The saturation field of the Hubbard model on the square lattice with flux π

Spin-½ electrons move on an infinite two-dimensional lattice with sites A and B in each cell. Each cell's bonds, with the far end's cell offset in brackets, are of two types:
  α: A–B, B–A(1,0), with t = 1
  β: A–A(0,1), with t = 1; B–B(0,1), with t = −1
Each site has four bonds.

  H = −Σ_bonds t T_ij + Σ_sites U d_i,

with T_ij = Σ_σ (c†_iσ c_jσ + h.c.), n_i = n_i↑ + n_i↓ and d_i = n_i↑ n_i↓. Here U = 1. There is n = 1 electron per site. A field adds −ω times the total Sᶻ. What is the least ω = ω_c at which the state with all spins up is a ground state?

Bounds are rounded outwards (lower ones down, upper ones up), and Lanczos's values of Δ up. Percentages come from the printed bounds.

A lower bound on ω_c. The polarized state cannot hop, and is an eigenstate of H with energy 0 per site. If one flipped spin changes H by Δ, a dilute gas of them wins for ω < −Δ. Apply S⁻_A − S⁻_B, summed over the cells R with phase exp(ik·R) at k = (0, π). Lanczos's recursion from this state has the diagonal elements 0, 1, 1, 1, 1 and squared couplings 16, 4, 12, 20/3. Two vectors give Δ = 0.5 − √(0.25 + 16) ≤ −3.5311, and further ones −3.9085, −4.1971 and −4.3426.
A larger basis has every configuration, up to translation, that H reaches in a few steps from a flip within one site. With 122 of them, the lowest Δ is about −4.359 at k = (0, 0), −4.446 at (0, π), −4.172 at (π/2, 0), −3.807 at (2π/3, 2π/3), −3.736 at (π, 0), −3.197 at (π, π/2) and −3.936 at (π, π). At k = (0, π) the proved bounds are:
steps | configurations | ω_c is at least
1 | 10 | 3.5311
2 | 26 | 3.9085
3 | 50 | 4.1971
4 | 82 | 4.3471
6 | 170 | 4.5019
9 | 362 | 4.5866
12 | 626 | 4.6186
The flip can also fall apart. A hole at k = (0, 0) changes H by at most −2.8284, and a distant down electron at k = (0, 0) by at most −1.8284, so ω_c ≥ 4.6568, which is better.

An upper bound. Spread the terms of one cell of H − ωSᶻ − μ Σ n_i over equivalent places in a cluster operator h, or in several (I, II, …). The whole is then a positive sum of symmetric copies of these, so if all spins up is lowest in each, it is an exact ground state. The table has the least ω for which this was proved, with each type of term's total shared equally and with the shares optimized. In equal sharing, each of several clusters counts once for every symmetric copy that it has per cell. All sites are equivalent. Symmetries may change signs of c, so within a type a hopping on a bond of opposite t counts with a minus sign. Sites are named by position, so B10 is site B of cell (1,0).
row | sites | bonds | equal weights | optimized | excess over 4.6568 | seconds
(a) | A00 B00; A00 A01 | 1α; 1β | 7.516 | 7.516 | 61% | <0.1
(b) | A00 B00 A01 | 1α 1β | 7.880 | 7.353 | 58% | <0.1
(c) | A00 B00 A01 B01 | 2α 2β | 5.179 | 5.179 | 11% | 0.1
(d) | A00 B00 B01 A10 | 2α 1β | 9.191 | 7.270 | 56% | 0.1
(e) | A00 B00 A01 B01 A02 | 2α 3β | 6.254 | 5.139 | 10% | 0.4
(f) | B00 A01 B01 B02 A11 | 2α 2β | 9.330 | 7.217 | 55% | 0.2
(g) | A00 B00 A01 B01 A02 B02 | 3α 4β | 5.270 | 5.045 | 8.3% | 0.8
(h) | A00 B00 A01 B01 B02 A11 | 3α 3β | 7.335 | 5.121 | 10% | 1
(i) | A00 B00 A01 B01 A02 B02 A11 | 4α 4β | 6.341 | 5.025 | 7.9% | 3

Row (a), with sites numbered from 1 as listed, has bonds α 12 in I and β 12 in II. At ω = 7.52 and μ = 0.25, take
  h on I = −2 T_12 + (d_1 + d_2)/2 − 0.25(n_1 + n_2)/2 − 7.52(Sᶻ_1 + Sᶻ_2)/2.
  h on II = −2 T_12 + (d_1 + d_2)/2 − 0.25(n_1 + n_2)/2 − 7.52(Sᶻ_1 + Sᶻ_2)/2.
All spins up has −4.01 and −4.01. With Sᶻ lower by ½, 1, 3/2, … the lowest levels exceed that by about 0.005, 0.002, 3.77, 7.52 on I; 0.005, 0.002, 3.77, 7.52 on II. So ω_c ≤ 7.52. The table's 7.516 has a separate certificate, not shown, with less rounded coefficients.

Row (b) has bonds α 12, β 13. At ω = 7.36 and μ = 0.637, take
  h = −2 T_12 − 2 T_13 + 1.352 d_1 + 0.324 d_2 + 0.324 d_3 − 0.768 n_1 − 0.253 n_2 − 0.253 n_3 − 7.358 Sᶻ_1 − 3.681 Sᶻ_2 − 3.681 Sᶻ_3.
All spins up has −8.634. The levels exceed that by about 0.02, 0.005, 1.81, 3.63, 9.38, 14.72. So ω_c ≤ 7.36. The table's 7.353 has a separate certificate.

Row (e) has bonds α 12 34, β 13 24 35. At ω = 5.15 and μ = 0.5, take
  h = −0.937 T_12 − 1.063 T_34 − 1.019 T_13 + 0.9 T_24 − 0.081 T_35 + 0.629 d_1 − 0.333 d_2 + 1.117 d_3 + 0.631 d_4 − 0.044 d_5 − 0.314 n_1 + 0.166 n_2 − 0.558 n_3 − 0.316 n_4 + 0.022 n_5 − 2.538 Sᶻ_1 − 2.52 Sᶻ_2 − 2.626 Sᶻ_3 − 2.542 Sᶻ_4 − 0.074 Sᶻ_5.
All spins up has −6.15. The levels exceed that by about 0.002, 0.004, 0.01, 0.02, 0.05, 0.12, 2.67, 5.20, 7.79, 10.30. So ω_c ≤ 5.15. The table's 5.139 has a separate certificate.

Row (g) has bonds α 12 34 56, β 13 24 35 46. At ω = 5.05 and μ = 0.505, take
  h = −1.035(T_12 + T_56)/2 − 0.965 T_34 − (T_13 + T_35)/2 + (T_24 + T_46)/2 + 0.71(d_1 + d_5)/2 + 0.71(d_2 + d_6)/2 + 0.29 d_3 + 0.29 d_4 − 0.358(n_1 + n_5)/2 − 0.358(n_2 + n_6)/2 − 0.147 n_3 − 0.147 n_4 − 2.467(Sᶻ_1 + Sᶻ_5)/2 − 2.467(Sᶻ_2 + Sᶻ_6)/2 − 2.583 Sᶻ_3 − 2.583 Sᶻ_4.
All spins up has −6.06. The levels exceed that by about 0.06, 0.002, 0.06, 0.01, 0.20, 0.28, 1.40, 2.43, 3.91, 5.33, 7.78, 10.10. So ω_c ≤ 5.05. The table's 5.045 has a separate certificate.

Row (i) is best, and equal weights reach only 5.179. Result: 4.6568 ≤ ω_c ≤ 5.025. So no larger complex can lie more than 0.3682 per flip below the best of the trial states. The upper bound comes from row (i), by a separate certificate that is not shown.